Is there a bond in the 4fδ state of an electron and the charges 1 and 0.5?

An electron in ℝ³ has H = −½Δ − 1/r_A − 0.5/r_B in atomic units, with A and B fixed R apart. In ξ = (r_A+r_B)/R and η = (r_B−r_A)/R, the level that becomes 4f in the united atom, 4fδ, has axial angular momentum m = 2, no node in ξ and one node in η. With its energy E(R), does W = E + 0.5/R have a well, or dip under its limit at infinite R?

Bounds are rounded outwards (lower ones down, upper ones up), with the well's depth rounded down and distances after "good to" up. The percentage comes from the printed numbers.

3dδ and 4fδ never cross, so at large R they end at −1/18 (n = 3 on A) and −1/32 (n = 4 on A), 4fδ with parabolic numbers n₁ = 0, n₂ = 1. There W ≈ −1/32 − 3/R² + 36/R³ (uncertified), which attracts at long range through the n = 4 state's dipole in the field of charge 0.5.

With E = −2p²/R², 2r_Ar_B(H−E) is the sum of X = −∂(ξ²−1)∂ + 4/(ξ²−1) + p²(ξ²−1) − 1.5Rξ on ξ > 1 and Y = −∂(1−η²)∂ + 4/(1−η²) + p²(1−η²) − 0.5Rη on |η| < 1. X's lowest eigenvalue α and Y's second β grow with p and cancel at the level, so 4fδ lies above a trial energy exactly when α + β > 0 there. On Laguerre and Legendre series, X and Y are diagonal plus a sum of squares. Dropping the squares beyond a cut gives exact floors under α and β, and zeroing the coefficients beyond it gives ceilings.
An uncertified scan of the curve suggests three distances, and their energies the trial value W = −0.0342, where p² = 0.25R + 0.0171R²:
R = 20, p² ≈ 11.840: α ≥ −20.43 and β ≥ 20.53, so α + β ≥ 0.1.
R = 25, p² ≈ 16.938: α ≤ −24.5 and β ≤ 24.4, so α + β ≤ −0.1.
R = 30, p² ≈ 22.890: α ≥ −28.44 and β ≥ 28.69, so α + β ≥ 0.25.
So W is under −0.0342 at 25 but above it at 20 and 30, and has a minimum between. Shorter cuts at N Laguerre and L Legendre terms show how many that takes:
N | L | W(20) ≥ | W(25) ≤ | W(30) ≥ | well? | time
2 | 3 | −0.04738 | −0.03210 | −0.07184 | undecided | 4 ms
2 | 5 | −0.03547 | −0.03417 | −0.03996 | undecided | 7 ms
2 | 7 | −0.03424 | −0.03432 | −0.03428 | yes | 6 ms
3 | 9 | −0.03397 | −0.03438 | −0.03389 | yes | 6 ms

Closer triples narrow it. W(24) is at least 1.1×10⁻⁵ under W(23) and 3.1×10⁻⁵ under W(25). W(23.8) is at least 3.2×10⁻⁷ under W(23.6) and 1.4×10⁻⁶ under W(24). W(23.74) is at least 4.0×10⁻⁹ under W(23.72) and 1.4×10⁻⁸ under W(23.76). So a minimum lies within 0.02 of 23.74, where W ≤ −0.03441.

Here are more enclosures along 4fδ. The kinetic energy T, and W's slope, which the virial theorem gives as −(W+T)/R from unrounded values, are uncertified.
R | E | W + 1/32 | T | slope
14 | [−0.06478, −0.06477] | [0.00218, 0.00220] | 0.0520 | −0.0016
19 | [−0.05995, −0.05994] | [−0.00239, −0.00237] | 0.0413 | −0.00040
24 | [−0.05525, −0.05524] | [−0.00317, −0.00315] | 0.0341 | 1×10⁻⁵
30 | [−0.05055, −0.05054] | [−0.00264, −0.00262] | 0.0301 | 0.00013
38 | [−0.04612, −0.04611] | [−0.00172, −0.00170] | 0.0295 | 9.2×10⁻⁵
59 | [−0.04045, −0.04044] | [−0.00073, −0.00071] | 0.0306 | 2.3×10⁻⁵
80 | [−0.03791, −0.03790] | [−0.00041, −0.00040] | 0.0309 | 9.5×10⁻⁶

To cover the gaps between these points, note that the product RE falls as R grows, with slope −T. So a floor under E at R keeps W ≥ −0.037 inwards as far as (RE + 0.5)/(−0.037):
E(80) ≥ −0.038 gives RW ≥ −2.54, good to 69.
E(69) ≥ −0.0391 gives RW ≥ −2.1979, good to 59.5.
E(59.5) ≥ −0.0404 gives RW ≥ −1.9038, good to 51.5.
E(51.5) ≥ −0.0419 gives RW ≥ −1.65785, good to 44.9.
E(44.9) ≥ −0.0437 gives RW ≥ −1.46213, good to 39.6.
E(39.6) ≥ −0.0455 gives RW ≥ −1.3018, good to 35.2.
E(35.2) ≥ −0.0475 gives RW ≥ −1.172, good to 31.7.
E(31.7) ≥ −0.0495 gives RW ≥ −1.06915, good to 28.9.
E(28.9) ≥ −0.0514 gives RW ≥ −0.98546, good to 26.7.
E(26.7) ≥ −0.053 gives RW ≥ −0.9151, good to 24.8.
In all, 20 steps reach 0, the shortest 1.5 long at R = 23.1. W ≥ −0.035 takes 44 steps (0.2 s). W ≥ −0.0345 takes 113 steps (0.6 s).

So the least W for R ≤ 80 is in [−0.0345, −0.03441], a gap of 2.8% of the depth 0.00316 that comes next. 4fδ is bound by at least 0.00316 hartree (0.085 eV) against −1/32. Multiplying both charges by t, at R/t, multiplies E by t² and the repulsion by t³, so it stays bound for t < 1 + 0.00316×23.74/0.5, which is at least 1.15.